Bottom of the lowest band, from local energies, in a body-centred tetragonal lattice with space group I4₁/amd

A particle in the infinite continuum has H = −∇² + V, where

V = 8 C₁
C₁ = cos 2x sin y sin z + cos x cos 2y cos z

The coordinates are the phases bᵢ·r of the conventional cell's reciprocal basis, so ∇² = ∂x² + ∂y² + 0.25∂z², with energies in units of ħ²b₁²/2m. Reciprocal vectors G = (h, j, l) have integer entries with h + j + l even, and |G|² = h² + j² + 0.25l². Bound the least energy E₀, which is measured from V's mean.

Bounds are rounded outwards (lower ones down, upper ones up). Percentages come from the printed numbers.

Term by term V ≥ −(8×2) = −16, and subdividing the cell proves V ≥ v = −11.4. To improve on E₀ ≥ −11.4, write H = (∇ + ∇S)†·(∇ + ∇S) + ε, with S real and periodic. Here ε = V + ∇²S − |∇S|² is the local energy of exp(−S). The first term is nonnegative and annihilates exp(−S), so min ε ≤ E₀ ≤ max ε (Barta).

Build S from C₁. Each symmetrized wave C below has −∇²C = tC, so its coefficient in ∇Cᵢ·∇Cⱼ is that in CᵢCⱼ times (tᵢ + tⱼ − t)/2.

wave | t | size at most
C₁ | 5.25 | 2
C₂ = cos x sin y sin 2z | 3 | 1
C₃ = cos 2x − cos 2y | 4 | 2
C₄ = cos 2x cos 2z + cos 2y cos 2z | 5 | 2
C₅ = cos 3x sin y sin 2z − cos x sin 3y sin 2z | 11 | 2
C₆ = cos 4x + cos 4y | 16 | 2
C₇ = cos 4x cos 2z − cos 4y cos 2z | 17 | 2
C₈ = cos 3x sin 3y sin 2z | 19 | 1
C₉ = cos 4x cos 2y − cos 2x cos 4y | 20 | 2
C₁₀ = cos 4x cos 2y cos 2z + cos 2x cos 4y cos 2z | 21 | 2

C₁² = 1/4 − (1/4) C₂ + (1/8) C₃ + (1/8) C₄ − (1/4) C₅ + (1/8) C₆ − (1/8) C₇ + (1/4) C₈ − (1/8) C₉ + (1/8) C₁₀, so |∇C₁|² = 21/16 − (15/16) C₂ + (13/32) C₃ + (11/32) C₄ + (1/16) C₅ − (11/32) C₆ + (13/32) C₇ − (17/16) C₈ + (19/32) C₉ − (21/32) C₁₀

For S = s₁C₁, ε has mean −1.3125 s₁², and its terms include C₁ times 8 − 5.25 s₁.

The coefficient 32/21 would make ∇²S cancel V. Tuned for a term-by-term estimate, S = 0.59 C₁ gives
ε = −0.45688125 + 4.9025 C₁ + 0.32634375 C₂ − 0.141415625 C₃ − 0.119659375 C₄ − 0.02175625 C₅ + 0.119659375 C₆ − 0.141415625 C₇ + 0.36985625 C₈ − 0.206684375 C₉ + 0.228440625 C₁₀.
The waves add up to at most 12.460 in size, so E₀ ≥ −12.92, which is no better than v.

Tuned for the true minimum, S = 0.87 C₁ gives
ε = −0.99343125 + 3.4325 C₁ + 0.70959375 C₂ − 0.307490625 C₃ − 0.260184375 C₄ − 0.04730625 C₅ + 0.260184375 C₆ − 0.307490625 C₇ + 0.80420625 C₈ − 0.449409375 C₉ + 0.496715625 C₁₀.
Subdivision proves −5.36 ≤ ε ≤ 4.9 everywhere.

Since min ε is concave in S, it can be maximized numerically, and then proved by subdivision. The listed waves join S in order of their terms' sizes in the last ε above. The shortfall is measured from the upper end of −3.594 ≤ E₀ ≤ −3.593, which Ritz's method and a Schur complement give in 624 fully symmetric functions (the ground state is positive, so it has that symmetry).

waves in S | rounded coefficient of C₁ | E₀ ≥ | relative shortfall | time
C₁ | 0.87 | −5.36 | 49% | 0.2 s
+ C₉, C₁₀ | 1.1 | −4.68 | 30% | 3.4 s
+ C₂, C₃, C₈ | 1.0 | −4.41 | 23% | 6.1 s
+ C₄, C₅, C₆, C₇ | 0.95 | −4.15 | 16% | 0.9 s
+ 10 more from the previous row's ε | 1.0 | −3.83 | 6.6% | 1.3 s

Add one wave to C₁ and optimize again, for six of the nine others. C₂ with a rounded coefficient of 0.53 gives E₀ ≥ −4.94 (removing 24% of the shortfall), C₃ with −0.21 gives −5.13 (13%), C₇ with −0.023 gives −5.19 (9.6%), C₈ with 0.059 gives −5.05 (18%), C₉ with −0.044 gives −4.96 (23%) and C₁₀ with 0.030 gives −5.19 (9.6%).

Second-order perturbation theory gives −8²×(1/4)/5.25 ≈ −3.048, which is provably too high, by about 15% of |E₀|.